Exactly solvable pieces for the spin-1/2 Heisenberg model on a partly diamond-decorated Union Jack lattice, J = (1, 1, 1, 1)

Spins 1/2 sit on the infinite Union Jack lattice with each bond of one kind replaced by a bonded pair of sites, each joined to both its ends. Its 2D cell has ten sites (A, B, C1 to C8), and A(1,0) is A shifted by (1,0) cells. Each cell's 22 bonds form four symmetry classes:
class 1, J₁ = 1: A–A(1,0), A–A(0,1) (original bonds, making a connected net)
class 2, J₂ = 1: A–C1, A–C2, A–C3, A–C4, A–C5, A–C6, A–C7, A–C8 (making eight-arm stars)
class 3, J₃ = 1: B–C1(0,−1), B–C2, B–C3(1,−1), B–C4, B–C5(0,−1), B–C6(1,−1), B–C7(1,0), B–C8(1,0) (making eight-arm stars)
class 4, J₄ = 1: C1–C5, C2–C4, C3–C6, C7–C8 (making dimers)
H = Σ J Sᵢ·Sⱼ counts each bond once, with ħ = 1. Bound the ground-state energy per site, e.

Decimal bounds are rounded outwards (lower ones down, upper ones up). Gaps and percentages come from the printed numbers.

Let cₖ be the mean of ⟨S·S⟩ over class k. The classes have 1/5, 4/5, 4/5 and 2/5 bonds per site, so e = (1/5)c₁ + (4/5)c₂ + (4/5)c₃ + (2/5)c₄. An operator inequality on a small piece, averaged over its symmetry copies, constrains c₁, c₂, c₃ and c₄ in any state. Minimizing e under such constraints gives a lower bound. A piece's sites are numbered as listed, and a sum of spins shares its letter with its quantum number.

Single bonds allow −3/4 ≤ c₁, c₂, c₃, c₄ ≤ 1/4, so e ≥ −33/20, with the optimum c = (−3/4, −3/4, −3/4, −3/4).

Stars.
(a) On the three-arm star {C1, A, C5, B(0,1)}, K = S₂+S₃+S₄ and T = S₁+K give S₁·K = (1/2)T(T+1) − (1/2)K(K+1) − 3/8, with minimum −5/4 at (K, T) = (3/2, 1) (next −3/4 at (1/2, 0), then 1/4 at (1/2, 1)). Its bonds 1–2 (class 2), 1–4 (class 3) and 1–3 (class 4) give c₂ + c₃ + c₄ ≥ −5/4, which the last optimum's −9/4 violates.
(b) On the eight-arm star {B, C2, C4, C1(0,−1), C5(0,−1), C7(1,0), C8(1,0), C3(1,−1), C6(1,−1)}, K = S₂+…+S₉ and T = S₁+K give S₁·K = (1/2)T(T+1) − (1/2)K(K+1) − 3/8, with minimum −5/2 at (K, T) = (4, 7/2) (next −2 at (3, 5/2), then −3/2 at (2, 3/2)). Its eight bonds of class 3 give 8c₃ ≥ −5/2, which the last optimum's −6 violates.
(c) On the twelve-arm star {A, C1, C2, C3, C4, C5, C6, C7, C8, A(1,0), A(−1,0), A(0,1), A(0,−1)}, K = S₂+…+S₁₃ and T = S₁+K give S₁·K = (1/2)T(T+1) − (1/2)K(K+1) − 3/8, with minimum −7/2 at (K, T) = (6, 11/2) (next −3 at (5, 9/2), then −5/2 at (4, 7/2)). Its four class-1 and eight class-2 bonds give 4c₁ + 8c₂ ≥ −7/2, which the last optimum's −9 violates.
By (a), (b) and (c), e = (2/5)(c₂ + c₃ + c₄) + (1/20)(8c₃) + (1/20)(4c₁ + 8c₂) ≥ −1/2 − 1/8 − 7/40 = −4/5, now at c = (−1/4, −5/16, −5/16, −5/8).

Simplices.
(d) On the triangle {C1, C5, B(0,1)}, T = S₁+S₂+S₃ gives S₁·S₂ + S₁·S₃ + S₂·S₃ = (1/2)T(T+1) − 9/8, with minimum −3/4 at T = 1/2 (next 3/4 at 3/2). Its bonds 1–3, 2–3 (class 3) and 1–2 (class 4) give 2c₃ + c₄ ≥ −3/4, which the last optimum's −5/4 violates.
The new optimum also rests on a piece of an earlier kind.
(e) The eight-arm star {A, C1, C2, C3, C4, C5, C6, C7, C8} has the levels of (b). Its eight bonds of class 2 give 8c₂ ≥ −5/2, which the last optimum's −5/2 just meets.
By (e), (c) and (d), e = (1/20)(8c₂) + (1/20)(4c₁ + 8c₂) + (2/5)(2c₃ + c₄) ≥ −1/8 − 7/40 − 3/10 = −3/5, now at c = (−1/4, −5/16, −5/16, −1/8).

Complete multipartite pieces gain nothing, as c = (−1/4, −5/16, −5/16, −1/8) still satisfies both inequalities kept for these pieces: 2c₂ + 2c₃ ≥ −2, from equal weights on the square {A, B, C2, C4} (opposite corners first); and 4c₁ ≥ −2, from equal weights on the square {A, A(1,1), A(1,0), A(0,1)} (opposite corners first).

Pieces with weighted inner bonds.
(f) On the four-triangle windmill {A, C1, C5, C2, C4, C3, C6, C7, C8}, K = S₂+S₃, L = S₄+S₅, M = S₆+S₇, N = S₈+S₉, P = K+L+M+N and T = S₁+P give 2S₁·P + S₈·S₉ + S₆·S₇ + S₄·S₅ + S₂·S₃ = T(T+1) − P(P+1) + (1/2)N(N+1) + (1/2)M(M+1) + (1/2)L(L+1) + (1/2)K(K+1) − 15/4, with minimum −4 at (K, L, M, N, P, T) = (0, 0, 0, 1, 1, 1/2), (0, 0, 1, 1, 2, 3/2), (0, 1, 1, 1, 3, 5/2) and (1, 1, 1, 1, 4, 7/2) (next −3), up to swapping like groups of sites. Its eight class-2 and four class-4 bonds, counted with their weights, give 16c₂ + 4c₄ ≥ −4, which the last optimum's −11/2 violates.
(g) The four-triangle windmill {B, C2, C4, C1(0,−1), C5(0,−1), C7(1,0), C8(1,0), C3(1,−1), C6(1,−1)} has the levels of (f). Its eight class-3 and four class-4 bonds, counted with their weights, give 16c₃ + 4c₄ ≥ −4, which the last optimum's −11/2 violates.
The new optimum also rests on a piece of an earlier kind.
(h) On the four-arm star {A, A(1,0), A(−1,0), A(0,1), A(0,−1)}, K = S₂+S₃+S₄+S₅ and T = S₁+K give S₁·K = (1/2)T(T+1) − (1/2)K(K+1) − 3/8, with minimum −3/2 at (K, T) = (2, 3/2) (next −1 at (1, 1/2), then 0 at (0, 1/2)). Its four bonds of class 1 give 4c₁ ≥ −3/2, which the last optimum's −1 satisfies.
By (h), (f) and (g), e = (1/20)(4c₁) + (1/20)(16c₂ + 4c₄) + (1/20)(16c₃ + 4c₄) ≥ −3/40 − 1/5 − 1/5 = −19/40, now at c = (−3/8, −1/8, −1/8, −1/2).

Trial states give upper bounds.
Put C1, C2, C3, C4, C5, C6, C7 and C8 down and A and B up in every cell. Then 0 of 2, 8 of 8, 8 of 8 and 0 of 4 bonds are antiparallel, so c = (1/4, −1/4, −1/4, 1/4) and e ≤ −1/4 = −0.25.
Or isolate the braced square {C2, C4, A, B} and the bonds {C1, C5}, {C3, C6} and {C7, C8}, repeated in every cell. Rotation-averaged ground states make all other bonds vanish. On {C2, C4, A, B}, K = S₃+S₄ and T = S₁+S₂+K give S₁·S₂ + S₁·K + S₂·K = (1/2)T(T+1) − (1/2)K(K+1) − 3/4, with minimum −7/4 at (K, T) = (1, 0). So e ≤ (−7/4 − 3 × 3/4)/10 = −2/5 = −0.4.

Each row keeps the pieces above it, except in the last column. Gaps run from the exact fractions above to the −2/5 of the product of pieces, relative to its magnitude.
pieces added | inequalities kept for these pieces (the strongest for each left side) | e ≥ | gap | e ≥ from these and single bonds
single bonds | 8 | −1.6500 | 313% | −1.6500
stars | 12 | −0.8000 | 100% | −0.8000
simplices | 2 | −0.6000 | 50% | −0.8500
complete multipartite pieces | 2 | −0.6000 | 50% | −1.2000
pieces with weighted inner bonds | 30 | −0.4750 | 19% | −0.4875
The last column also rests on:
  2c₂ + c₄ ≥ −3/4, from equal weights on the triangle {A, C1, C5}
  4c₁ + 4c₂ + c₄ ≥ −11/4, from weights 2 (1–2, 1–3, 1–4, 1–5) and 1 (4–5) on the 5-site piece {A, A(1,0), A(−1,0), C1, C5}
  for simplices, e = (1/5)c₁ + (2/5)(−c₄) + (2/5)(2c₃ + c₄) + (2/5)(2c₂ + c₄) ≥ −3/20 − 1/10 − 3/10 − 3/10 = −17/20
  for complete multipartite pieces, e = (2/5)c₄ + (2/5)(2c₂ + 2c₃) + (1/20)(4c₁) ≥ −3/10 − 4/5 − 1/10 = −6/5
  for pieces with weighted inner bonds, e = (1/20)(4c₁ + 4c₂ + c₄) + (3/80)(16c₂ + 4c₄) + (1/20)(16c₃ + 4c₄) ≥ −11/80 − 3/20 − 1/5 = −39/80
Of the inequalities kept in all rows together, 34 aren't printed above, as no bound in the table needs them.

So −0.4750 ≤ e ≤ −0.4000. With e ≤ −2/5, single bonds and the lettered inequalities force −0.375 ≤ c₁ ≤ 0.000; −0.313 ≤ c₂ ≤ −0.031; −0.313 ≤ c₃ ≤ 0.032.

Varying J₄ alone also uses:
  2c₂ + c₄ ≥ −3/4, as above
The bound is then a broken line:
J₄ | optimal c | e ≥
0 to 3/4 | (−1/4, −5/16, −5/16, 1/4) | −11/20 + (1/10)J₄
3/4 to 1 | (−3/8, −1/4, −1/4, 0) | −19/40
1 to 2 | (−3/8, −1/8, −1/8, −1/2) | −11/40 − (1/5)J₄